Closed-form bounds for an acyclic C₁₃H₁₅ non-Kekulé triradical in the Hubbard model

The molecule is C₁₃H₁₅, with the SMILES [CH2]C(=C)C=C([CH2])C=CC(=C)C([CH2])=C. Its 13 carbons, numbered in that order, have one π orbital each, and the 12 bonds are 1–2–3, 4–5–6, 7–8–9–10, 11–12, 2–4, 5–7, 9–11 and 11–13. The Hamiltonian is H = −t Σ hᵢⱼ + U Σ nᵢ↑nᵢ↓, where hᵢⱼ = Σσ (c†ᵢσ cⱼσ + h.c.) hops along a bond. Here t = 1 and U = 4, so energies are in units of t.

We bracket E₀, the lowest energy of this finite lattice model with 13 π electrons, from the bond graph and its spectrum. Working figures are rounded, while bounds come from interval arithmetic.

Bounds are rounded outwards (lower ones down, upper ones up), and working figures to the nearest. Gaps and percentages come from the printed bounds.

The graph is bipartite, with the eight atoms 1, 3, 4, 6, 7, 9, 12 and 13 on one sublattice and five on the other, so by Lieb's theorem the ground state has spin 3/2. Its adjacency matrix A has three zero eigenvalues, and the others are ±x, where y = x² solves y⁵ − 12y⁴ + 51y³ − 91y² + 62y − 10 = 0. So x = 2.1409, 1.9542, 1.5058, 1.0494 and 0.4783. Dropping the repulsion gives E₀ ≥ −2Σx ≥ −14.258.

At half filling the repulsion equals 2Σ(nᵢ − 1)². Give each atom all of its repulsion and half of each hop. Its d neighbours act as one orbital with hopping √d/2, so that star's lowest energy is 1 − √(1 + d). With six of degree 1, three of degree 2 and four of degree 3, E₀ ≥ −6×0.4143 − 3×0.7321 − 4×1.0000 = −8.6821.

Langer and Mattis's bound splits H − 13 by spin, into two copies of Tσ + Σsᵢ(nᵢσ − ½), where Tσ is one spin's hopping and sᵢ = 2nᵢ,−σ − 1 = ±1 is conserved. With s the diagonal matrix of those signs, each is at least −½tr√(A² + 1 − (As + sA)). Changing sign on one sublattice reverses only the last term, so by concavity it can be dropped:
E₀ ≥ 13 − tr√(A² + 1) ≈ 13 − 2(2.3629 + 2.1952 + 1.8076 + 1.4496 + 1.1085) − 3×1 = −7.8476, and the certified bound is E₀ ≥ −7.848.

For upper bounds, let the two spins fill the negative levels of −A with opposite staggered potentials ±Δ. At Δ = 1.6, with ω = √(x² + Δ²), each eigenvalue ±x contributes −x²/ω to the hopping energy and Δ/ω to the total staggered moment.

x | eigenvalues | ω | x²/ω | Δ/ω
2.1409 | 2 | 2.673 | 1.715 | 0.599
1.9542 | 2 | 2.526 | 1.512 | 0.633
1.5058 | 2 | 2.197 | 1.032 | 0.728
1.0494 | 2 | 1.913 | 0.576 | 0.836
0.4783 | 2 | 1.670 | 0.137 | 0.958
0.0000 | 3 | 1.600 | 0.000 | 1.000

The hopping energy is −9.944, and the moment per atom is m = 0.8083. Each atom's double occupancy is (1 − mᵢ²)/4, and uneven moments only lower the total, so this spin-density wave's repulsion is at most 13(1 − m²) ≈ 4.506, and E₀ ≤ −5.438. A self-consistent unrestricted determinant reaches −5.532, with |n↑ − n↓| = 0.89 (1, 3, 6, 12, 13), 0.88 (10), 0.79 (4), 0.78 (7, 8), 0.69 (9), 0.68 (5, 11) and 0.67 (2) on the atoms in brackets.

A product of singlets puts the two-electron ground state on 2–4, 5–6, 7–8, 9–10 and 11–13 (2 − √8 = −0.8284 each), and leaves one electron on each of atoms 1, 3 and 12. The other seven bonds average to zero, so E₀ ≤ −4.142.

With the unrestricted determinant, −7.848 ≤ E₀ ≤ −5.532, a gap of 42% of that state's binding energy from separate atoms. Redoing the closed-form constructions at other U gives:

U | E₀ ≥ | ≤ spin-density wave | ≤ product of singlets | gap to the best of these
0.5 | −13.080 | −12.736 | −8.827 | 2.7%
1 | −12.042 | −11.273 | −7.807 | 6.8%
2 | −10.314 | −8.694 | −6.180 | 19%
8 | −5.089 | −2.924 | −2.360 | 74%
16 | −2.854 | −1.490 | −1.231 | 92%